14 strictly correlated electrons in a harmonic dot

In the continuous plane, 14 electrons have the angle-averaged density ρ of oscillator orbitals of unit length. By radial nodes and angular momentum, the occupations are 1 in (0, 0), 2 in (0, 1), 1 in (1, 0), 2 in (0, 2), 2 in (1, 1), 2 in (0, 3), 1 in (2, 0), 2 in (1, 2) and 1 in (0, 4). Pairs at distance d repel with w = 1/d. V is the least mean repulsion of any plan, a joint distribution of the 14 positions with density ρ.

Bounds on V are rounded outwards (lower ones down, upper ones up), and percentages come from the printed numbers unless stated otherwise.

A first bound uses only ∫r²ρ = 1·1 + 2·2 + 1·3 + 2·3 + 2·4 + 2·4 + 1·5 + 2·5 + 1·5 = 50. As Σ_{i<j} d² = 14Σ|r_i|² − |Σr_i|², the mean d² of the 91 pairs is at most (2/13)·50 ≈ 7.69, and since w is falling and convex in d², V is at least 91 times w at that d²: V ≥ 32.8.

Upper bounds. The mean number N(r) within r is 1, 2, … at r = 0.610, 0.873, 1.07, 1.25, 1.42, 1.58, 1.75, 1.91, 2.06, 2.22, 2.38, 2.57, 2.82. Cut ρ into 2800 thin annuli of equal weight, deal them into 200 equally likely configurations, optimize each one's angles and rotate it at random. Placing electrons at N(r) = t, 1 + t, 2 + t, … for 0 < t < 1 gives V ≤ 42.789, the zigzag t, 2 − t, 2 + t, 4 − t, 4 + t, … gives 42.718, and annealing the deal gives 42.680 (12 s).

Lower bounds. Suppose w ≥ g = u(r) + u(r′) + Σ_{l≤L} K_l(r, r′) cos lθ at all radii and mutual angles θ, where each kernel K_l is positive semidefinite. Summed over all pairs and self-pairs, its term is a sum of squared multipole moments, which average at least those of ρ (zero for l > 0). So V ≥ 13∫ρu + ½∬ρρK₀ − ½Σ∫ρK_l(r, r). A semidefinite program finds g in 20 radial splines, and interval arithmetic checks it everywhere, lowering it slightly where needed. Gaps to the best plan are relative to its repulsion:
L | unknowns | V ≥ | gap | time | g at r = r′ = 1.7
0 | 210 | 29.152 | 32% | 5 s | 0.294
1 | 420 | 37.398 | 12% | 7 s | 0.415 + 0.180 cos θ
2 | 630 | 40.514 | 5.1% | 7 s | 0.486 + 0.282 cos θ + 0.091 cos 2θ
3 | 840 | 41.824 | 2.0% | 9 s | 0.533 + 0.353 cos θ + 0.145 cos 2θ + 0.050 cos 3θ
4 | 1050 | 42.370 | 0.73% | 10 s | 0.565 + 0.403 cos θ + 0.186 cos 2θ + 0.081 cos 3θ + 0.027 cos 4θ
6 | 1470 | 42.633 | 0.11% | 16 s | 0.597 + 0.454 cos θ + 0.229 cos 2θ + 0.115 cos 3θ + 0.053 cos 4θ + 0.021 cos 5θ + 0.005 cos 6θ
8 | 1890 | 42.641 | 0.091% | 25 s | 0.601 + 0.461 cos θ + 0.234 cos 2θ + 0.120 cos 3θ + 0.057 cos 4θ + 0.024 cos 5θ + 0.008 cos 6θ + 0.002 cos 7θ
12 | 2730 | 42.643 | 0.087% | 45 s | 0.601 + 0.461 cos θ + 0.234 cos 2θ + 0.120 cos 3θ + 0.058 cos 4θ + 0.024 cos 5θ + 0.008 cos 6θ + 0.002 cos 7θ
Terms of g under 0.0005 in size are left out.

So 42.643 ≤ V ≤ 42.680. What follows is uncertified. In the best plan, multipole fluctuations account for 4% of the unrounded gap (l = 0), 7% (l = 1), 8% (l = 2), 5% (l = 3), 3% (l = 4), 3% (l = 5) and 2% (l = 7). The rest is any other l, w − g on the plan's pairs, and discretization.

The bound's derivative approximates the Kantorovich potential v = δV/δρ; a trap −v would balance the repulsion. The last three columns are averages over the best plan, for an electron at r and for the count within r:
r | N(r) | ρ | v − v(3.3) | r² × outward force | distance to nearest neighbour | count's variance
0.26 | 0.20 | 0.90 | 4.70 | 0.03 | 1.1 | 0.2
0.47 | 0.61 | 0.83 | 4.59 | 0.16 | 1.1 | 0.2
0.88 | 2.03 | 0.82 | 4.18 | 0.97 | 1.1 | 0.7
1.2 | 3.71 | 0.77 | 3.72 | 2.30 | 1.2 | 0.2
1.4 | 4.89 | 0.68 | 3.38 | 3.54 | 1.2 | 0.4
1.6 | 6.10 | 0.60 | 3.00 | 5.01 | 1.2 | 0.4
1.9 | 7.95 | 0.53 | 2.39 | 7.65 | 1.2 | 0.7
2.1 | 9.24 | 0.49 | 1.98 | 9.01 | 1.3 | 1.6
2.3 | 10.52 | 0.43 | 1.58 | 10.26 | 1.4 | 0.3
2.6 | 12.15 | 0.28 | 1.02 | 11.72 | 1.5 | 0.8
3 | 13.44 | 0.10 | 0.393 | 12.74 | 1.7 | 0.3
3.3 | 13.83 | 0.036 | 0 | 13.13 | 1.9 | 0.2

How closely the rounded series for g follow w at r = r′ = 1.7 (rounded and not yet lowered, they can slightly exceed it):
θ | w | L = 1 | L = 2 | L = 4 | L = 12
15° | 2.253 | 0.589 | 0.837 | 1.186 | 1.368
30° | 1.136 | 0.571 | 0.776 | 0.994 | 1.058
45° | 0.769 | 0.542 | 0.685 | 0.766 | 0.769
60° | 0.588 | 0.505 | 0.582 | 0.579 | 0.587
75° | 0.483 | 0.462 | 0.480 | 0.464 | 0.483
90° | 0.416 | 0.415 | 0.395 | 0.406 | 0.417
105° | 0.371 | 0.368 | 0.334 | 0.370 | 0.372
120° | 0.340 | 0.325 | 0.300 | 0.338 | 0.340
150° | 0.304 | 0.259 | 0.287 | 0.295 | 0.304
180° | 0.294 | 0.235 | 0.295 | 0.294 | 0.294

Each program's dual is a relaxed pair distribution. In any plan 14 + 2⟨Σ_{i<j} cos lθ⟩ is a mean square, but these distributions need to keep it nonnegative only for l ≤ L:
l | L = 1 | L = 2 | L = 4 | L = 12 | plan
1 | 0.3 | 0.1 | 0.3 | 0.3 | 0.4
2 | −162 | 1.4 | 0.4 | 0.9 | 0.8
3 | 52 | −152 | 1.2 | 0.6 | 0.6
4 | 177 | 62 | 7 | 5 | 5
5 | −45 | 31 | −98 | 10 | 10
6 | −129 | 151 | 79 | 4 | 5